The saturation field of the spin-1 Heisenberg J₁–J₂ chain

Each site n ∈ ℤ has a spin Sₙ of length 1 (ħ = 1), and

H = H₀ − h Sᶻ_total, with H₀ = Σₙ [Sₙ·Sₙ₊₁ + Sₙ·Sₙ₊₂].

Bracket h_sat, the least h at which the polarized state is a ground state.

Upper bounds are rounded up, after adding a tiny safety margin.

The polarized state has ⟨H₀⟩ = 2 per site. A magnon (one spin lowered by a step) of momentum k costs h + T(k), with T(k) = −4 + 2 cos k + 2 cos 2k.

With u = cos k, h + T = h + 4u² + 2u − 6. This is h at k = 0 and h − 4 at k = π. Over all k, the largest root in h occurs at cos k = −1/4. Below it a magnon lowers the energy, so h_sat ≥ h₁ = 6.25, where h + T = 4(u + 0.25)².

For each spin let ν = s − Sᶻ and β = S⁺/√(2s). Then, summing the quadratic form over sites, H = const + β†(h + T)β + V, with

V = Σₙ [νₙνₙ₊₁ + νₙνₙ₊₂ + (h − 4) νₙ(νₙ − 1)/2].

At h = 6.25, with |A|² = A†A, β†(h + T)β = Σₙ [(1/8) |2S⁺ₙ + S⁺ₙ₊₁ + 2S⁺ₙ₊₂|²]. Every part is nonnegative at h₁, so h_sat = h₁ exactly.

For comparison, H is the sum of the translates of

K = (1/2) (S₁·S₂ + S₂·S₃) + S₁·S₃ − h[(1/3) (Sᶻ₁ + Sᶻ₂ + Sᶻ₃)],

whose polarized state lies below all its states with 1, 2, 3 and 4 magnons beyond h ≈ 7.50000, 6.000, 4.000 and 3.000 respectively (no larger number needs more than the highest of these), so h_sat ≤ 7.50001. Adding to K the best terms that cancel between translates gives 6.25001.

With coupling g on Sₙ·Sₙ₊₂, the cluster S₁…S₅ confirms each h₁ as h_sat to 0.00001:

g | h₁ | reached at
−1 | 4 | k = π
0.25 | 4 | k = π
0.5 | 4.5 | cos k = −1/2
1.5 | 49/6 | cos k = −1/6
2 | 10.125 | cos k = −1/8
3 | 169/12 | cos k = −1/12